Rydberg blockade on a 16-site patch of the Lieb lattice, at detuning Δ = 0

16 atoms sit on a square grid of spacing 1 (dots are empty):
  .  1  .  2  .  .
  3  4  5  6  .  .
  .  7  .  8  .  .
  9 10 11 12 13 14
  .  .  . 15  .  .
  .  .  . 16  .  .
A radius of 1.6 blockades 28 pairs. No such pair may be doubly excited. In units of half the Rabi frequency, H = −Σ σˣᵢ − Δk on the allowed configurations, where k counts excited atoms and Δ = 0. Bound the lowest energy E₀.

Bounds, including those on Hψ/ψ, ⟨k⟩ and the cliques' levels, are rounded outwards (lower ones down, upper ones up). Widths come from the printed bounds.

Keeping the blockade only inside the cliques {1,3,4}, {2,5,6}, {7,9,10}, {8,11,12}, {13,14}, {15,16} enlarges the space, which can only lower the energy. Each clique is then a superatom whose drive grows as √size, with lowest level −√3 > −1.733 and −√2 > −1.415, so E₀ ≥ −4×1.733 − 2×1.415 = −9.762.

Off-diagonal elements are ≤ 0, so E₀ ≥ min Hψ/ψ for any ψ > 0 (Barta). The N(k) configurations with k excitations leave at most F(k) atoms free to be excited. Take ψ = 0.58ᵏ. Then Hψ/ψ (last column) is lowest for an excited set that leaves the most free:
k | N | such a set | its free atoms | F | −k/0.58 − 0.58F ≥
0 | 1 | {} | {1…16} | 16 | −9.28
1 | 16 | {14} | {1…12,15,16} | 14 | −9.85
2 | 92 | {14,16} | {1…12} | 12 | −10.41
3 | 244 | {2,14,16} | {1,3,4,7…12} | 9 | −10.4
4 | 319 | {1,2,14,16} | {7…12} | 6 | −10.38
5 | 196 | {1,2,8,14,15} | {7,9,10} | 3 | −10.37
6 | 44 | {1,2,7,8,14,15} | {} | 0 | −10.35
So this ψ gives E₀ ≥ −10.41. From above, ψ = 0.6ᵏ weights the rows by N×0.36ᵏ ≈ 1, 5.76, 11.9, 11.4, 5.36, 1.19, 0.0958. The unrounded weights give ⟨k⟩ ≥ 2.497, so E₀ ≤ −(2/0.6)⟨k⟩ ≤ −8.32.

Now let ψ be any function of k. Barta gives E₀ ≥ −10.33 if every ratio r(k) = ψ(k+1)/ψ(k) has F(k)r(k) ≤ 10.33 − k/r(k−1). Rounding each down:
  r(0) = 10.33/16 → 0.645
  r(1) = (10.33 − 1/0.645)/14 → 0.627
  r(2) = (10.33 − 2/0.627)/12 → 0.595
  r(3) = (10.33 − 3/0.595)/9 → 0.587
  r(4) = (10.33 − 4/0.587)/6 → 0.585
  r(5) = (10.33 − 5/0.585)/3 → 0.594
and finally 10.33 − 6/0.594 ≈ 0.23 ≥ 0. This is a tridiagonal eigenproblem with squared off-diagonals (k+1)F(k) = 16, 28, 36, 36, 30, 18. Rayleigh's upper bound replaces F(k) by its mean (k+1)N(k+1)/N(k), giving 16, 2²×92/16 ≈ 23.0, 3²×244/92 ≈ 23.9, 4²×319/244 ≈ 20.9, 5²×196/319 ≈ 15.4, 6²×44/196 ≈ 8.08.

Or each excited atom brings its own factor:
atoms | neighbours | factor | true occupation ≈
14, 16 | 14: {13} | 0.8 | 0.40
2, 9 | 2: {5,6} | 0.6 | 0.27
1, 3 | 1: {3,4,5} | 0.58 | 0.17
6, 10 | 6: {2,5,8} | 0.56 | 0.15
4 | 4: {1,3,5,7} | 0.58 | 0.12
12 | 12: {8,11,13,15} | 0.52 | 0.16
13, 15 | 13: {8,12,14,15} | 0.6 | 0.07
8, 11 | 8: {5,6,11,12,13} | 0.6 | 0.11
5, 7 | 5: {1,2,4,6,7,8} | 0.56 | 0.04
Of the 912 configurations, none is worse than the first of these three:
  {2,8,10,14,15} excited, {1,3,4} free: −3/0.6 − 1/0.56 − 1/0.8 − 3×0.58 ≥ −9.776
  {2,4,8,10,14,15} excited, none free: −3/0.6 − 1/0.58 − 1/0.56 − 1/0.8 ≥ −9.760
  {1,2,8,10,14,15} excited, none free: −1/0.58 − 3/0.6 − 1/0.56 − 1/0.8 ≥ −9.760
So E₀ ≥ −9.776, against −10.41 with one factor.

Barta's and Rayleigh's bounds, each optimized separately, with parameters counted after symmetry and widths relative to the 8.6293 that driving provably gains:
  ψ(k), from the two tridiagonal eigenvalues (6 parameters): [−10.3227, −8.3457], 23%
  a factor per excited atom (9 parameters): [−9.7243, −8.6006], 13%
  × a function of k (14 parameters): [−9.3551, −8.6038], 8.7%
  × a factor per free atom (20 parameters): [−8.7659, −8.6277], 1.6%
  × pair factors at distance 2 in the blockade graph (37 parameters): [−8.7346, −8.6280], 1.2%
  eigenvector (all 912 configurations): [−8.6294, −8.6293]

Elsewhere ψ(k) gives [−3.59, −3.27] at Δ = −4, [−18.00, −15.57] at Δ = 2 and [−120.90, −120.40] at Δ = 20. For large Δ the ends approach −6Δ − 18/Δ and −6Δ − 8.08/Δ.